Barta's bound for the Heisenberg model on a polyhedron of 8 quadrilaterals and 5 hexagons

For 20 spins 1/2, H = Σ Sᵢ·Sⱼ over 31 bonds: the path 1–2–…–20, 1–18, 1–20, 2–13, 3–6, 4–17, 5–8, 7–12, 9–16, 10–15, 11–14, 13–20, 16–19. Bound the lowest energy E with total Sᶻ = 0, and the step from E to the lowest energy with Sᶻ = 1.

Bounds are rounded outwards (lower ones down, upper ones up) unless marked “about”. Errors and the step's range come from the printed bounds.

Rotating the sublattice {1,3,5,7,9,11,13,15,17,19} by π about z (Marshall) makes every exchange element −1/2, so E ≥ min Hψ/ψ for any ψ > 0 on the 184,756 configurations with 10 spins down. By Lieb–Mattis the ground state has spin (10 − 10)/2 = 0, so E is its energy. If a counts antiparallel bonds, ψ = 1 has Hψ/ψ = 7.75 − a. As a is at most 31 and averages 31×2×10×10/(20×19) = 310/19, −23.25 ≤ E ≤ −8.565.

Take ψ = tᵃ with t = 1.3. Exchanging an antiparallel bond's spins adds −½t^(the change in a) to the diagonal energy. The worst configuration at 12 of the 23 values of a:
a | configurations | down spins of the worst | Hψ/ψ
31 | 2 | {1,3,5,7,9,11,13,15,17,19} | −7.75 − ½(23t⁻⁴ + 8t⁻⁵) ≥ −12.854
26 | 32 | {1,3,5,7,9,11,13,15,16,19} | −5.25 − ½(t⁵ + 1 + 8t⁻² + 12t⁻⁴ + 4t⁻⁵) ≥ −12.613
24 | 482 | {1,3,4,7,8,11,13,15,16,19} | −4.25 − ½(2t + 8 + 6t⁻² + 4t⁻⁴ + 4t⁻⁵) ≥ −12.565
22 | 2952 | {1,3,5,7,9,12,13,15,16,17} | −3.25 − ½(t⁵ + t⁴ + 4 + 2t⁻¹ + 6t⁻² + t⁻³ + 7t⁻⁴) ≥ −12.532
20 | 10,592 | {1,2,5,6,9,10,12,14,17,18} | −2.25 − ½(2t⁴ + 2t + 8 + t⁻¹ + 3t⁻² + 2t⁻³ + 2t⁻⁴) ≥ −12.484
18 | 21,848 | {1,2,5,7,9,12,13,15,16,17} | −1.25 − ½(t⁵ + 2t⁴ + 2t + 8 + 4t⁻² + t⁻⁴) ≥ −12.622
16 | 26,638 | {1,2,5,6,9,10,11,12,17,18} | −0.25 − ½(4t⁴ + 4t + 8) ≥ −12.563
14 | 17,988 | {2,3,4,8,9,12,13,14,16,17} | 0.75 − ½(t⁵ + 4t⁴ + t³ + t² + t + 6) ≥ −12.413
12 | 5730 | {2,3,4,9,12…17} | 1.75 − ½(2t⁵ + 4t⁴ + 4t² + 2) ≥ −12.056
10 | 1088 | {2…6,13…17} | 2.75 − ½(6t⁴ + 4t³) ≥ −10.213
8 | 158 | {3,4,5,6,8,9,10,11,14,15} | 3.75 − ½(t⁵ + 3t⁴ + 2t³ + 2t²) ≥ −6.278
6 | 8 | {3…12} | 4.75 − ½(2t⁵ + 4t⁴) ≥ −4.676
The other values of a give at least −12.779, so E ≥ −12.854. Raising t worsens the row a = 18, and lowering it a = 31. Numerically, those values of a hold 4.2% and 7.9% of the true state's weight.

For comparison, H is the sum of the stars of 3 and 4 bonds around {1,3,5,7,9,11,13,15,17,19}, with the minima −(3 + 2)/4 and −(4 + 2)/4, so E ≥ −9×1.25 − 1.5 = −12.75.

The eigenvector certifies −11.59791 ≤ E ≤ −11.59790. Barta's and Rayleigh's bounds, each optimized, with parameters counted after symmetry and errors relative to that upper end:
  tᵃ (1 parameter, 0.4 s): −12.800 (10%) and −11.204 (3.4%)
  a factor per bond (10 parameters, 0.5 s): −12.682 (9.3%) and −11.223 (3.2%)
  + pairs at distance 2 (24 parameters, 1 s): −12.578 (8.5%) and −11.377 (1.9%)
  + all pairs (50 parameters, 5 s): −12.237 (5.5%) and −11.469 (1.1%)
Rayleigh's best t is about 1.419, and at its unrounded value Barta's bound is about −17.1.

With 9 spins down, such functions give [−11.862, −11.133]. So by them alone the singlet–triplet gap lies between −11.862 + 11.469 = −0.393 and −11.133 + 12.237 = 1.104, which doesn't even show its sign. That sector's eigenvector certifies [−11.20037, −11.20036], and the two eigenvectors narrow the difference to [0.39753, 0.39755].